Choosing N-representability conditions beyond P, Q and G: 10 electrons in 8 orbitals of the singlet [N]N with its N1–N2 bond stretched to 1.35 Å

The singlet H₂N₂ (SMILES [N]N, with its heavy atoms numbered from the left), with its N1–N2 bond stretched from 1.19 to 1.35 Å. It lies in the yz plane. Bond lengths in Å: N2–H3, N2–H4 1.06. We keep 10 electrons in 8 localized RHF/6-31G orbitals, and freeze the other 6. Filled in the mean field: 1 = σ(N2–H3), 2 = σ(N2–H4), 3 = s(N1), 4 = πx(N1–N2), 5 = py(N1). Empty: 6 = πx*(N1–N2), 7 = σ*(N2–H3), 8 = σ*(N2–H4).

H = Σ h_pq E_pq + ½ Σ (pq|rs)(E_pq E_rs − δ_qr E_ps), where E_pq = a_p†a_q + b_p†b_q, and a and b annihilate up and down electrons. Our bounds are for this finite model, defined by these rounded integrals, with h_pq = h_qp, (pq|rs) = (qp|rs) = (rs|pq) and all others zero. Repulsion integrals under 15 were replaced by their mean field. All energies are in millihartree.
h11 = −4614, h22 = −4614, h33 = −4381, h44 = −4449, h55 = −4160, h66 = −4283, h77 = −3482, h88 = −3482, h12 = −243, h13 = 1, h15 = 65, h17 = −666, h18 = −17, h23 = 1, h25 = −65, h27 = −17, h28 = −666, h37 = −22, h38 = −22, h46 = 80, h57 = −55, h58 = 55, h78 = 73
(11|11) = 755, (11|22) = 475, (11|33) = 257, (11|44) = 506, (11|55) = 291, (11|66) = 354, (11|77) = 667, (11|88) = 442, (22|22) = 755, (22|33) = 257, (22|44) = 506, (22|55) = 291, (22|66) = 354, (22|77) = 442, (22|88) = 667, (33|33) = 737, (33|44) = 355, (33|55) = 639, (33|66) = 613, (33|77) = 251, (33|88) = 251, (44|44) = 560, (44|55) = 380, (44|66) = 453, (44|77) = 458, (44|88) = 458, (55|55) = 665, (55|66) = 579, (55|77) = 282, (55|88) = 282, (66|66) = 636, (66|77) = 333, (66|88) = 333, (77|77) = 653, (77|88) = 410, (88|88) = 653
(12|12) = 22, (14|14) = 43, (17|17) = 169, (18|18) = 22, (24|24) = 43, (27|27) = 22, (28|28) = 169, (34|34) = 19, (35|35) = 116, (36|36) = 106, (46|46) = 116, (47|47) = 19, (48|48) = 19, (56|56) = 29, (78|78) = 18
(11|12) = 25, (11|17) = 64, (11|27) = 32, (11|28) = 120, (11|46) = −121, (11|57) = −34, (11|58) = 15, (22|12) = 25, (22|17) = 120, (22|18) = 32, (22|28) = 64, (22|46) = −121, (22|57) = −15, (22|58) = 34, (33|17) = 37, (33|28) = 37, (33|37) = 22, (33|38) = 22, (33|46) = 135, (33|57) = 53, (33|58) = −53, (33|78) = −21, (44|12) = 18, (44|17) = 121, (44|28) = 121, (44|46) = −87, (44|78) = −21, (55|17) = 43, (55|18) = −16, (55|27) = −16, (55|28) = 43, (55|46) = 108, (55|57) = 49, (55|58) = −49, (55|78) = −25, (66|17) = 72, (66|28) = 72, (66|46) = 86, (66|57) = 35, (66|58) = −35, (66|78) = −23, (77|27) = 26, (77|28) = 111, (77|46) = −101, (77|57) = −37, (88|17) = 111, (88|18) = 26, (88|46) = −101, (88|58) = 37
(12|17) = 16, (12|18) = 16, (12|27) = 16, (12|28) = 16, (12|46) = −15, (14|16) = −24, (14|24) = 23, (14|47) = 23, (14|67) = −15, (15|17) = −15, (17|28) = 57, (17|46) = −45, (18|78) = 16, (24|26) = −24, (24|48) = 23, (24|68) = −15, (25|28) = 15, (27|78) = 16, (28|46) = −45, (34|36) = 44, (35|37) = 17, (35|38) = −17, (46|57) = 23, (46|58) = −23

How cheaply can we bound the energy E of the lowest singlet to within 0.5? The variational 2-RDM (two-electron reduced density matrix) lower bound, or bootstrap, is a semidefinite program. Its unknowns are the one- and two-body moments (expectation values), and it minimizes ⟨H⟩ under conditions that the true state meets. The moments that it finds, the minimizer, need not be those of any state. They can be taken real, and averaged over spin rotations and the changes of orbitals' signs that leave H unchanged. We start with the sum rules ⟨N⟩ = 10, ⟨E_pq N⟩ = 10⟨E_pq⟩ and ⟨S²⟩ = 0, and with ⟨O†O⟩ ≥ 0 for every O that removes two electrons (the P condition), adds two (Q) or moves one (G). At each step we try further conditions, going on to larger ones, up to a limit, if none gains much. We shortlist them by their results, and from that list keep the cheapest that meets the target, or else the cheapest that gains at least half as much as the best.

For orbital 1, say, α1 = a1†a1, β1 = b1†b1, α1′ = 1 − α1, n1 = E11, m1 = 2 − n1, S1 is its spin, and z1 and s1 project on zero and single occupation. A configuration lists the number of electrons in each orbital. The upper bound comes from a trial state, here the lowest singlet eigenvector, at −25697.65. Its main configurations, with their weights rounded down, are 22222000 93.4%, 22202200 1.4%, 22220200 0.82%, 02222020 0.75%, 20222002 0.75%, 22022200 0.68%. Numbers are computed in floating point unless they are called proved. Proved bounds are rounded outwards. Unproved energies and gains can be off by 1 in their last digit, as we round them so that they add up. Working uses the printed numbers, an expectation value given without working uses the unrounded moments, and a 0 may be a small number rounded.

Step 1. P, Q and G give −25710.01, which leaves a gap of 12.36. We show a few of the moments, rounded, in units of 10⁻⁴. We mostly pick ones that differ a lot from the trial state's, or that a test below depends on.
moment | meaning | trial state | minimizer
m5 | holes in py(N1) | 259 | 639
n6 | electrons in πx*(N1–N2) | 772 | 1314
z4 | πx(N1–N2) empty | 151 | 213
m5n6 | holes in py(N1) times electrons in πx*(N1–N2) | 415 | 1098
S4·S5 | spin correlation of πx(N1–N2) and py(N1) | −2 | −127
S4·S6 | spin correlation of πx(N1–N2) and πx*(N1–N2) | −115 | −220
E64 | an electron from πx(N1–N2) to πx*(N1–N2) | 883 | 908
Against the trial state, the minimizer changes the terms of H that move no electrons by +17.3. Among the others, it saves most on moving an electron from πx(N1–N2) to πx*(N1–N2) (−5.0), then two electrons from πx(N1–N2) and py(N1) to πx*(N1–N2) and σ*(N2–H3) (−3.9), then two electrons from πx(N1–N2) and py(N1) to πx*(N1–N2) and σ*(N2–H4) (−3.9).
With K = n6 + n7 + n8 electrons excited, ⟨K(K − 1)⟩/⟨K⟩ would be 1 for double excitations alone. It is 1.02 in the trial state and 1.85 in the minimizer, whose excitations come in larger bunches.

Erdahl's T1 condition is ⟨O†O + OO†⟩ ≥ 0 for any sum O of products of three annihilators. The three-body terms cancel. T2 is like T1, but for products of a creator followed by two annihilators. The negative eigenvalues of the whole T1 matrix, over spin orbitals, add up to −2591 in those units, with most weight on products of the orbitals 147 (10%), 248 (10%), 566 (10%) and 157 (7%). Those of T2 add up to −15228, led by 4†56 (4%), 6†47 (3%), 6†48 (3%) and 6†17 (3%).

To find the numbered tests, we scan thousands of simple inequalities at the minimizer, and pick a few that it breaks, favouring short ones with a large estimated gain.

(1) The spin of πx(N1–N2) can't pair fully with py(N1) and πx*(N1–N2) at once. They have spin j ≤ 1, and its product with a spin ½ is at least −(j + 1)/2. So S4·(S5 + S6) ≥ −s4.
⟨s4 + S4·S5 + S4·S6⟩ = 277 + (−127) + (−220) = −70, which is impossible. The trial state gives 38. Mixing in 70/108 ≈ 65% of the trial state would repair it, so alone it can close at most that much of the gap.

(2) W = 2 S4·S6 + S4·S5 vanishes unless πx(N1–N2) has an unpaired electron. If only orbital 6 has one too, W ≥ −3/2, and if only 5 has, W ≥ −¾. If both have, W is ¾ in the quartet and −¾ ± ½√3 in the doublets. So, rounding down, W ≥ −(13/8) s4.
⟨(13/8) s4 + 2 S4·S6 + S4·S5⟩ = (13/8)(277) + 2(−220) + (−127) ≈ −117, which is impossible. The trial state gives 20.

(3) X = β4′ + α6 − α4′ − α5′ takes integer values, so X(X − 1) ≥ 0.
⟨½X(X − 1)⟩ = ⟨α4′ + α5′ − α4′β4′ + α4′α5′ − β4′α5′ − α4′α6 + β4′α6 − α5′α6⟩ = 351 + 320 − 213 + 60 − 144 − 351 + 204 − 274 = −47, which is impossible. The trial state gives 26.1. So alone it can close at most 47/73.1 ≈ 64% of the gap.

Braces limit O to some orbitals. Three sets in braces give the orbitals for each of O's three factors. Doublet or quartet limits O to that spin. We can ask that a few orbitals have a positive reduced density matrix, with only the electron numbers and spins that the other orbitals can complete. Its higher moments are new unknowns, shared with any other condition on those orbitals. Occupation probabilities are only the diagonal of a density matrix: each pattern of up and down electrons on the orbitals gets a nonnegative probability. Three-positivity is ⟨O†O⟩ ≥ 0 for every O with terms of degree one and three, with the three-body moments as new unknowns.
A condition's cost is its number of Lagrange multipliers: one for an equation or inequality, and r(r + 1)/2 for each spin block with r rows, which makes 6304 for P, Q and G. Its least eigenvalue is that of its matrix at the current minimizer, in the moments' units, with a row for each distinct product of operators. Its gain is the rise in the bound when we add it and solve again. A density matrix has a row for each allowed state. Higher moments are chosen to make the least eigenvalue as large as possible, even where kept conditions share them.
To search for good orbitals for a type of condition, we estimate the gains of many choices, solve with up to three of the most promising, and list the best. Other candidates may just take the orbitals of a numbered test. In all we solve with 17 conditions, and list 11.
condition | cost | least eigenvalue | gain
(3) alone | 1 | – | 0.46
(1) alone | 1 | – | 0.42
occupation probabilities of {4,5,6} | 36 | −1.5 | 0.47
density matrix of {4,5,6} | 105 | −7.1 | 2.52
(3) for every choice of orbitals | 168 | – | 0.56
T2 on {4,5,6}†{4,5}{4,6} | 276 | −99 | 1.93
(2) for every choice of orbitals | 336 | – | 0.95
quartet T2 on {2,4,6}†{1,5,6,7}{4,5,6,7} | 465 | −103 | 2.49
T1 on {1,2}{4,7,8}{5,7,8} | 484 | −80 | 2.65
T1 on {1,2,4,7,8} | 875 | −78 | 2.53
three-positivity on {4,5,6} | 1094 | −63 | 2.20
We keep the density matrix of {4,5,6}, and the gap falls to 9.84.

Step 2.
moment | meaning | trial state | minimizer
n6 | electrons in πx*(N1–N2) | 772 | 1125
z3 | s(N1) empty | 70 | 89
n6n7 | electrons in πx*(N1–N2) times electrons in σ*(N2–H3) | 71 | 442
S3·S4 | spin correlation of s(N1) and πx(N1–N2) | 0 | −14
E64 | an electron from πx(N1–N2) to πx*(N1–N2) | 883 | 927
⟨K(K − 1)⟩/⟨K⟩ is 1.89, against 1.02 in the trial state.

The negative eigenvalues of T1 add up to −1964, led by 147 (8%), 248 (8%), 157 (6%) and 258 (6%). Those of T2 add up to −12467, led by 6†17 (2%), 6†28 (2%), 5†17 (2%) and 5†28 (2%).

(4) The spin of πx(N1–N2) can couple to s(N1) only while that holds one electron, and S3·S4 is −¾ in a singlet and ¼ in a triplet. So S3·S4 ≥ −¾ s3.
⟨¾ s3 + S3·S4⟩ = ¾(5) + (−14) = −10.25, which is impossible. The trial state gives 0.

(5) W = 3 S3·S6 + 2 S3·S4 vanishes unless s(N1) has an unpaired electron. If only orbital 6 has one too, W ≥ −9/4, and if only 4 has, W ≥ −3/2. If both have, W is 5/4 in the quartet and −5/4 ± ½√7 in the doublets. So, rounding down, W ≥ −(21/8) s3.
⟨(21/8) s3 + 3 S3·S6 + 2 S3·S4⟩ = (21/8)(5) + 3(−2) + 2(−14) ≈ −20.9, which is impossible. The trial state gives 0.

The Brillouin conditions are ⟨[H, E_pq]⟩ = 0, which holds in any eigenstate.
We solve with 16 conditions, and list 11.
condition | cost | least eigenvalue | gain
(4) alone | 1 | – | 0.11
Brillouin conditions | 28 | – | 0.02
(4) for every choice of orbitals | 56 | – | 0.11
density matrix of {3,4,6} | 105 | −0.67 | 0.17
T1 on {1,2,7,8} | 220 | −35 | 0.73
(5) for every choice of orbitals | 336 | – | 0.15
T1 on {1,2}{4,7,8}{5,7,8} | 484 | −33 | 0.92
three-positivity on {1,7,8} | 1094 | −24 | 0.54
quartet T2 on {1,2,6,7,8}†{1,5,7,8}{2,5,7,8} | 1275 | −60 | 2.05
T2 on {1,5,7,8}†{7,8}{1,2,5} | 1476 | −51 | 1.32
T1 on {4,7,8}{1,2,4,7}{1,4,5,7,8} | 1730 | −37 | 2.15
We keep quartet T2 on {1,2,6,7,8}†{1,5,7,8}{2,5,7,8}, and the gap falls to 7.79.

Step 3.
moment | meaning | trial state | minimizer
m5 | holes in py(N1) | 259 | 465
n6 | electrons in πx*(N1–N2) | 772 | 1064
m4n6 | holes in πx(N1–N2) times electrons in πx*(N1–N2) | 751 | 967
m5n6 | holes in py(N1) times electrons in πx*(N1–N2) | 415 | 773
E64 | an electron from πx(N1–N2) to πx*(N1–N2) | 883 | 955
⟨K(K − 1)⟩/⟨K⟩ is 1.84, against 1.02 in the trial state.

The negative eigenvalues of T1 add up to −1054, led by 147 (9%), 248 (9%), 566 (7%) and 466 (5%). Those of T2 add up to −8622, led by 6†17 (2%), 6†28 (2%), 5†17 (2%) and 5†28 (2%).

(6) X = α3′ + α4′ + α5′ + β5′ − α6 takes integer values, so X(X − 1) ≥ 0.
⟨½X(X − 1)⟩ = ⟨α6 + α3′α4′ + α3′α5′ + α3′β5′ − α3′α6 + α4′α5′ + α4′β5′ − α4′α6 + α5′β5′ − α5′α6 − β5′α6⟩ = 532 + 9 + 0 + 0 − 76 + 34 + 40 − 296 + 119 − 195 − 192 = −25, which is impossible. The trial state gives 0.8.

T2′ extends T2 by letting each of its two squares add its own single annihilators, on any of the same orbitals, to O.
We solve with 18 conditions, and list 11.
condition | cost | least eigenvalue | gain
(6) alone | 1 | – | 0.17
T1 on {1,2,4,7,8} | 875 | −19 | 0.84
density matrix of {3,4,5,6} | 902 | −0.92 | 1.70
quartet T2 on {2,4,5,6,8}†{1,5,7,8}{2,5,7,8} | 1275 | −28 | 1.25
T2 on {4,5,6}†{1,2,4}{1,7,8} | 1626 | −17 | 0.55
T1 on {1,7,8}{1,2,4,7}{1,4,5,7,8} | 1730 | −20 | 0.91
T1 on {4,7,8}{1,2,4,7}{1,4,5,7,8} | 1730 | −23 | 0.90
T1 on {1,2,4,5,7,8} | 2695 | −25 | 1.59
T2′ on {3,4,5,6} | 2928 | −15 | 0.42
quartet T2 on {4,5,6,8}†{1,4,5,6,7,8}{2,4,5,6,7,8} | 3570 | −34 | 2.27
T2′ on {4,5,6}†{1,2,4}{1,5,7,8} | 4047 | −28 | 1.12
We keep the density matrix of {3,4,5,6}, and the gap falls to 6.09.

Step 4. The unit is now 10⁻⁵.
moment | meaning | trial state | minimizer
z4 | πx(N1–N2) empty | 1512 | 1728
n6n7 | electrons in πx*(N1–N2) times electrons in σ*(N2–H3) | 713 | 3766
n6n8 | electrons in πx*(N1–N2) times electrons in σ*(N2–H4) | 713 | 3766
S4·S6 | spin correlation of πx(N1–N2) and πx*(N1–N2) | −1155 | −1445
E64 | an electron from πx(N1–N2) to πx*(N1–N2) | 8825 | 9824
Against the trial state, the minimizer changes the terms of H that move no electrons by +12.3. Among the others, it saves most on moving an electron from πx(N1–N2) to πx*(N1–N2) (−2.6), then a pair from σ(N2–H3) to σ*(N2–H3) (−2.1), then a pair from σ(N2–H4) to σ*(N2–H4) (−2.1).
⟨K(K − 1)⟩/⟨K⟩ is 1.85, against 1.02 in the trial state.

The negative eigenvalues of T1 add up to −10718, led by 147 (8%), 248 (8%), 166 (6%) and 266 (6%). Those of T2 add up to −81068, led by 6†57 (3%), 6†58 (3%), 5†16 (2%) and 5†26 (2%).

(7) This tests the amplitude for moving an electron from πx(N1–N2) to πx*(N1–N2) with the T2 operators u = b4†a4a6, v = b1†a1a4, w = b2†a2a4 and x = b5†a5a6, writing (u,v) for ⟨u†v + vu†⟩.
(u,u) = ⟨α4β4′α6 + α4′β4α6′⟩ = ⟨α4′ − α4′β4′ − α4′α6 + β4′α6⟩ = 2727 − 1728 − 2715 + 1752 = 36
(v,v) = ⟨α1β1′α4 + α1′β1α4′⟩ = ⟨β1′ − α1′β1′ + α1′α4′ − β1′α4′⟩ = 1249 − 954 + 226 − 266 = 255
(w,w) = ⟨α2β2′α4 + α2′β2α4′⟩ = ⟨β2′ − α2′β2′ + α2′α4′ − β2′α4′⟩ = 1249 − 954 + 226 − 266 = 255
(x,x) = ⟨α5β5′α6 + α5′β5α6′⟩ = ⟨α5′ − α5′β5′ − α5′α6 + β5′α6⟩ = 2082 − 1309 − 1623 + 1651 = 801
(u,v) = ⟨a6†b1†b4a1⟩ = 105
(u,w) = ⟨a6†b2†b4a2⟩ = 105
(u,x) = ⟨−a4†b5†b4a5⟩ = −120
(v,w) = ⟨−a1†b2†b1a2⟩ = −20
(v,x) = 0
(w,x) = 0
For O = 6u − 2v − 2w + x, (O,O) = 36(36) + 4(255) + 4(255) + 801 − 24(105) − 24(105) + 12(−120) + 8(−20) − 4(0) − 4(0) = −2503, which is impossible. The trial state gives 2012.

We solve with 15 conditions, and list 9.
condition | cost | least eigenvalue | gain
(7) with any coefficients | 10 | −55 | 0.06
occupation probabilities of {2,5,8} | 36 | −1.5 | 0.00
T1 on {1,2,5,7,8} | 875 | −196 | 1.04
density matrix of {1,2,7,8} | 902 | −5.6 | 1.03
three-positivity on {2,5,8} | 1094 | −261 | 0.18
T2 on {4,5,6}†{1,2}{2,4,7,8} | 1266 | −148 | 0.20
quartet T2 on {4,5,6,8}†{1,4,5,6,7,8}{2,4,5,6,7,8} | 3570 | −322 | 1.10
T1 on {1,2,4,5,6,7,8} | 6958 | −375 | 2.00
T2 on {1,2,5,7,8} | 9150 | −446 | 1.55
We keep T1 on {1,2,5,7,8}, and the gap falls to 5.05.

Step 5. The unit is now 10⁻⁴.
moment | meaning | trial state | minimizer
z4 | πx(N1–N2) empty | 151 | 173
n6n7 | electrons in πx*(N1–N2) times electrons in σ*(N2–H3) | 71 | 341
n6n8 | electrons in πx*(N1–N2) times electrons in σ*(N2–H4) | 71 | 341
S4·S6 | spin correlation of πx(N1–N2) and πx*(N1–N2) | −115 | −134
E64 | an electron from πx(N1–N2) to πx*(N1–N2) | 883 | 970
⟨K(K − 1)⟩/⟨K⟩ is 1.79, against 1.02 in the trial state.

The negative eigenvalues of T1 add up to −689, led by 147 (10%), 248 (10%), 466 (6%) and 167 (6%). Those of T2 add up to −6867, led by 4†46 (2%), 6†57 (2%), 6†58 (2%) and 4†17 (2%).

(8) This tests the amplitude for moving an electron from πx(N1–N2) to πx*(N1–N2) with the T2 operators u = b4†a4a6, v = b1†a1a4 and w = b2†a2a4.
(u,u) = ⟨α4β4′α6 + α4′β4α6′⟩ = ⟨α4′ − α4′β4′ − α4′α6 + β4′α6⟩ = 266 − 173 − 265 + 176 = 4
(v,v) = ⟨α1β1′α4 + α1′β1α4′⟩ = ⟨β1′ − α1′β1′ + α1′α4′ − β1′α4′⟩ = 120 − 91 + 25 − 27 = 27
(w,w) = ⟨α2β2′α4 + α2′β2α4′⟩ = ⟨β2′ − α2′β2′ + α2′α4′ − β2′α4′⟩ = 120 − 91 + 25 − 27 = 27
(u,v) = ⟨a6†b1†b4a1⟩ = 12
(u,w) = ⟨a6†b2†b4a2⟩ = 12
(v,w) = ⟨−a1†b2†b1a2⟩ = −4
For O = 3u − v − w, (O,O) = 9(4) + 27 + 27 − 6(12) − 6(12) + 2(−4) = −62, which is impossible. The trial state gives 42.

We solve with 10 conditions, and list 8.
condition | cost | least eigenvalue | gain
occupation probabilities of {3,5,7} | 36 | 0.01 | 0.00
density matrix of {2,4,6,8} | 902 | −0.92 | 0.51
density matrix of {1,2,4,6} | 902 | −0.58 | 0.22
T2 on {1,2,4,6} | 2380 | −17 | 0.14
T1 on {1,2,4,5,6,7,8} | 6958 | −24 | 0.96
T2 on {1,2,4,6,8}†{2,4,6}{1,4,6,7,8} | 10345 | −30 | 0.45
all of T1 | 15792 | −38 | 1.30
T2′ on {1,2,4,6}†{1,2,4,5,6,7,8}{1,2,4,5,6,7,8} | 25725 | −53 | 2.05
We keep all of T1, and the gap falls to 3.75.

Step 6. The unit is now 10⁻⁵.
moment | meaning | trial state | minimizer
z3 | s(N1) empty | 705 | 726
n6n7 | electrons in πx*(N1–N2) times electrons in σ*(N2–H3) | 713 | 2762
n6n8 | electrons in πx*(N1–N2) times electrons in σ*(N2–H4) | 713 | 2762
E64 | an electron from πx(N1–N2) to πx*(N1–N2) | 8825 | 9411
E83E37 | electrons from s(N1) to σ*(N2–H4) and from σ*(N2–H3) to s(N1) | −1 | 43
⟨K(K − 1)⟩/⟨K⟩ is 1.63, against 1.02 in the trial state.

The whole T1 matrix has hardly any negative part. The negative eigenvalues of T2 add up to −25611, led by 4†46 (3%), 1†17 (2%), 2†28 (2%) and 4†17 (2%).

(9) This tests the amplitude for moving an electron from σ*(N2–H3) to σ*(N2–H4) with the T2′ operators u = b3†a3b7, v = b3†a3b8, w = α3′a5 and x = β3′a5.
(u,u) = ⟨α3β3′β7 + α3′β3β7′⟩ = ⟨α3′ − α3′β3′ − α3′β7 + β3′β7⟩ = 730 − 726 − 262 + 259 = 1
(v,v) = ⟨α3β3′β8 + α3′β3β8′⟩ = ⟨α3′ − α3′β3′ − α3′β8 + β3′β8⟩ = 730 − 726 − 262 + 259 = 1
(w,w) = ⟨α3′α5 + α3′α5′⟩ = ⟨α3′⟩ = 730
(x,x) = ⟨β3′α5 + β3′α5′⟩ = ⟨β3′⟩ = 730
(u,v) = ⟨−b8†b7α3′ + b8†b7β3′⟩ = −(−36) + (−7) = 29
(u,w) = ⟨−a3†b7†b3a5⟩ = 8
(u,x) = ⟨a3†b7†b3a5⟩ = −8
(v,w) = ⟨−a3†b8†b3a5⟩ = −8
(v,x) = ⟨a3†b8†b3a5⟩ = 8
(w,x) = ⟨α3′β3′⟩ = 726
For O = 2u − 2v − w + x, (O,O) = 4(1) + 4(1) + 730 + 730 − 8(29) − 4(8) + 4(−8) + 4(−8) − 4(8) − 2(726) = −344, which is impossible. The trial state gives 0.1.

We solve with 9 conditions, and list 6.
condition | cost | least eigenvalue | gain
T2′ on {3}†{3}{5,7,8} | 111 | −67 | 0.02
density matrix of {3,6,7,8} | 902 | −9.1 | 0.27
three-positivity on {3,6,7,8} | 5732 | −171 | 0.26
T1 on {1,2,3,4,5,6,7} | 6958 | 8.1 | 0.00
three-positivity on {1,2,5,7,8} | 21330 | −269 | 1.36
T2 on {1,2,4,5,6,7,8}†{1,2,5,6,7,8}{1,2,4,5,6,7,8} | 67494 | −341 | 2.15
We keep three-positivity on {1,2,5,7,8}, and the gap falls to 2.39.

Step 7. The unit is now 10⁻⁴.
moment | meaning | trial state | minimizer
m1n6 | holes in σ(N2–H3) times electrons in πx*(N1–N2) | 42 | 199
n6n7 | electrons in πx*(N1–N2) times electrons in σ*(N2–H3) | 71 | 245
n6n8 | electrons in πx*(N1–N2) times electrons in σ*(N2–H4) | 71 | 245
E64 | an electron from πx(N1–N2) to πx*(N1–N2) | 883 | 931
E61E74 | electrons from σ(N2–H3) to πx*(N1–N2) and from πx(N1–N2) to σ*(N2–H3) | −322 | −226
Against the trial state, the minimizer changes the terms of H that move no electrons by +5.83. Among the others, it saves most on moving an electron from πx(N1–N2) to πx*(N1–N2) (−1.43), then two electrons from σ(N2–H3) and πx(N1–N2) to πx*(N1–N2) and σ*(N2–H3) (−0.71), then two electrons from σ(N2–H4) and πx(N1–N2) to πx*(N1–N2) and σ*(N2–H4) (−0.71).
⟨K(K − 1)⟩/⟨K⟩ is 1.48, against 1.02 in the trial state.

The negative eigenvalues of T2 add up to −2153, led by 4†46 (3%), 3†36 (3%), 4†37 (2%) and 4†38 (2%).

condition | cost | least eigenvalue | gain
quartet T2 on {1,2,3,4,5,6}†{1,3,4,5,6,7,8}{2,3,4,5,6,7,8} | 14196 | −16 | 0.39
three-positivity on {1,2,3,4,6} | 21330 | −58 | 0.47
T2 on {1,2,3,4,5,6}†{4,5,6,7}{1,2,3,4,6,7,8} | 48681 | −13 | 0.39
We keep quartet T2 on {1,2,3,4,5,6}†{1,3,4,5,6,7,8}{2,3,4,5,6,7,8}, and the gap falls to 2.00.

Step 8. The unit is now 10⁻⁵.
moment | meaning | trial state | minimizer
m1m3 | holes in σ(N2–H3) times holes in s(N1) | 33 | 900
n6n7 | electrons in πx*(N1–N2) times electrons in σ*(N2–H3) | 713 | 1990
n6n8 | electrons in πx*(N1–N2) times electrons in σ*(N2–H4) | 713 | 1990
E64 | an electron from πx(N1–N2) to πx*(N1–N2) | 8825 | 9253
E63² | a pair from s(N1) to πx*(N1–N2) | −16323 | −16665
⟨K(K − 1)⟩/⟨K⟩ is 1.36, against 1.02 in the trial state.

The negative eigenvalues of T2 add up to −6234, led by 3†36 (5%), 4†46 (5%), 3†33 (4%) and 3†46 (3%).

(10) This tests the amplitude for moving a pair from s(N1) to πx*(N1–N2) with the T2′ operators u = β3′a3, v = b3†a3b8, w = β1′a3 and x = b3†a6b6.
(u,u) = ⟨α3β3′ + α3′β3′⟩ = ⟨β3′⟩ = 740
(v,v) = ⟨α3β3′β8 + α3′β3β8′⟩ = ⟨α3′ − α3′β3′ − α3′β8 + β3′β8⟩ = 740 − 739 − 225 + 225 = 1
(w,w) = ⟨β1′α3 + β1′α3′⟩ = ⟨β1′⟩ = 1105
(x,x) = ⟨β3′α6β6 + β3α6′β6′⟩ = ⟨1 − β3′ − α6 − β6 + β3′α6 + β3′β6 + α6β6⟩ = 100000 − 740 − 4191 − 4191 + 740 + 740 + 3334 = 95692
(u,v) = ⟨−b8†b3α3′⟩ = −13
(u,w) = ⟨β1′β3′⟩ = 225
(u,x) = ⟨a6†b6†b3a3⟩ = −8332
(v,w) = ⟨−b8†b3β1′⟩ = −4
(v,x) = ⟨a6†b6†b8a3⟩ = 10
(w,x) = 0
For O = 12u + 5v − 2w + x, (O,O) = 144(740) + 25(1) + 4(1105) + 95692 + 120(−13) − 48(225) + 24(−8332) − 20(−4) + 10(10) − 4(0) = −5451, which is impossible. The trial state gives 5424.

condition | cost | least eigenvalue | gain
T2′ on {1,3}†{1,3,6}{3,6,8} | 744 | −68 | 0.05
T2′ on {1,3,6,8} | 2928 | −139 | 0.12
T2 on {2,3,4,5,6}†{2,3,4,5,6}{3,4,5,6,8} | 17385 | −95 | 0.04
three-positivity on {1,2,3,4,6} | 21330 | −333 | 0.26
quartet T2 | 25200 | −84 | 0.19
We keep three-positivity on {1,2,3,4,6}, and the gap falls to 1.74.

We stop here, at our limit of eight steps.

These eight additions cost 75805, and fall short of the target. Leaving out each addition in turn would lose 0.00, 0.00, 0.24, 0.00, 0.15, 1.24, 0.18 and 0.26. For comparison, P, Q and G would leave 6.06 with all of T1 at a cost of 15792, or 0.29 with all of T2′ at a cost of 164856.

For the conditions that we kept, the Lagrange multipliers write H as a constant plus terms with nonnegative expectation values (a sum-of-squares certificate, too long to print). Rounding them and the trial state, checking in exact arithmetic and rounding the result outwards proves −25699.39 ≤ E ≤ −25697.64.
Evaluating the certificate in the trial state shows where the remaining gap is, rounded so as to add up: 0.01 in P, 0.20 in Q, 0.75 in G, 0.02 in the density matrix of {4,5,6}, 0.16 in the density matrix of {3,4,5,6}, 0.16 in all of T1, 0.25 in three-positivity on {1,2,5,7,8}, 0.13 in quartet T2 on {1,2,3,4,5,6}†{1,3,4,5,6,7,8}{2,3,4,5,6,7,8} and 0.06 in three-positivity on {1,2,3,4,6}. The other conditions have under 0.01 each.